Completing the square for a linear-plus-quadratic potential in five dimensions

(a) A particle in five dimensions has H = −∇² + V with V = r² − r (ħ²/2m = 1). E₀ is its lowest energy. Bound E₀ from below by factorizing H, and from above by a trial state.
(b) As in (a), with V = r² − 2r.
(c) As in (a), with V = r² − 4r.

Bounds are rounded outwards (lower ones down, upper ones up). Gaps, and the percentages by which bounds miss, come from the rounded numbers as printed.

(a) The ground state has no node, so work among radial states. Here ∇²ψ = ψ″ + 4ψ′/r, with weight r⁴.

For real W(r), integrating ‖ψ′ + Wψ‖² by parts gives H = A†A + U, with A = d/dr + W and U = V + div W − W², where div W = W′ + 4W/r (it is enough to treat ψ that vanish near r = 0). As A†A ≥ 0, E₀ ≥ inf U, and a number lies under U if the difference can be written with no negative term.

With W = ar, U = (1 − a²)r² − r + 5a, and inf U is largest near a = 0.843. For W = 5r/6,
  div W = 25/6 and W² = 25r²/36
  U = 11r²/36 − r + 25/6
  U − 221/66 = 11r²/36 − r + 9/11 = (11/36)(r − 18/11)² ≥ 0
so E₀ ≥ 221/66 > 3.3484.

Upper bound. The mean energy of any trial state is at least E₀. The state ψ = e^(−a²r²/2) has ⟨rⁿ⁺²⟩/⟨rⁿ⟩ = (n + 5)/(2a²) and ⟨r⟩ = 8/(3√π·a), and kinetic energy 5a²/2. So ⟨H⟩ = 5a²/2 + 5/(2a²) − 8/(3√π·a), which has a minimum near a = 0.922, and a = 11/12 gives E₀ ≤ 605/288 + 360/121 − 32/(11√π) < 3.4347.

So 3.3484 ≤ E₀ ≤ 3.4347, a gap of 2.3% of the zero-point energy (3.68). Numerically (uncertified) E₀ ≈ 3.43277. On the same scale the lower bound misses it by 2.3%, and the upper by 0.052%. In the numerical state, ⟨A†A⟩ makes up 3% of E₀ − 221/66 and ⟨U − 221/66⟩ the other 97%.

(b) With W = ar, U = (1 − a²)r² − 2r + 5a, and inf U is largest near a = 0.689. For W = 2r/3,
  div W = 10/3 and W² = 4r²/9
  U = 5r²/9 − 2r + 10/3
  U − 23/15 = 5r²/9 − 2r + 9/5 = (5/9)(r − 9/5)² ≥ 0
so E₀ ≥ 23/15 > 1.533.

Upper bound. The state ψ = e^(−a²r²/2) has ⟨rⁿ⁺²⟩/⟨rⁿ⟩ = (n + 5)/(2a²) and ⟨r⟩ = 8/(3√π·a), and kinetic energy 5a²/2. So ⟨H⟩ = 5a²/2 + 5/(2a²) − 16/(3√π·a), which has a minimum near a = 0.839, and a = 5/6 gives E₀ ≤ 125/72 + 18/5 − 32/(5√π) < 1.726.

So 1.533 ≤ E₀ ≤ 1.726, a gap of 7.1% of the zero-point energy (2.72). Numerically (uncertified) E₀ ≈ 1.7164. On the same scale the lower bound misses it by 6.7%, and the upper by 0.35%. In the numerical state, ⟨A†A⟩ makes up 7% of E₀ − 23/15 and ⟨U − 23/15⟩ the other 93%.

(c) With W = ar, U = (1 − a²)r² − 4r + 5a, and inf U is largest near a = 0.422. For W = 2r/5,
  div W = 2 and W² = 4r²/25
  U = 21r²/25 − 4r + 2
  U + 58/21 = 21r²/25 − 4r + 100/21 = (21/25)(r − 50/21)² ≥ 0
so E₀ ≥ −58/21 > −2.77.

Upper bound. The state ψ = e^(−a²r²/2) has ⟨rⁿ⁺²⟩/⟨rⁿ⟩ = (n + 5)/(2a²) and ⟨r⟩ = 8/(3√π·a), and kinetic energy 5a²/2. So ⟨H⟩ = 5a²/2 + 5/(2a²) − 32/(3√π·a), which has a minimum near a = 0.667, and a = 2/3 gives E₀ ≤ 10/9 + 45/8 − 16/√π = 485/72 − 16/√π < −2.29.

So −2.77 ≤ E₀ ≤ −2.29, a gap of 29% of the zero-point energy (1.64). Numerically (uncertified) E₀ ≈ −2.361. On the same scale the lower bound misses it by 25%, and the upper by 4.3%. In the numerical state, ⟨A†A⟩ makes up 15% of E₀ + 58/21 and ⟨U + 58/21⟩ the other 85%.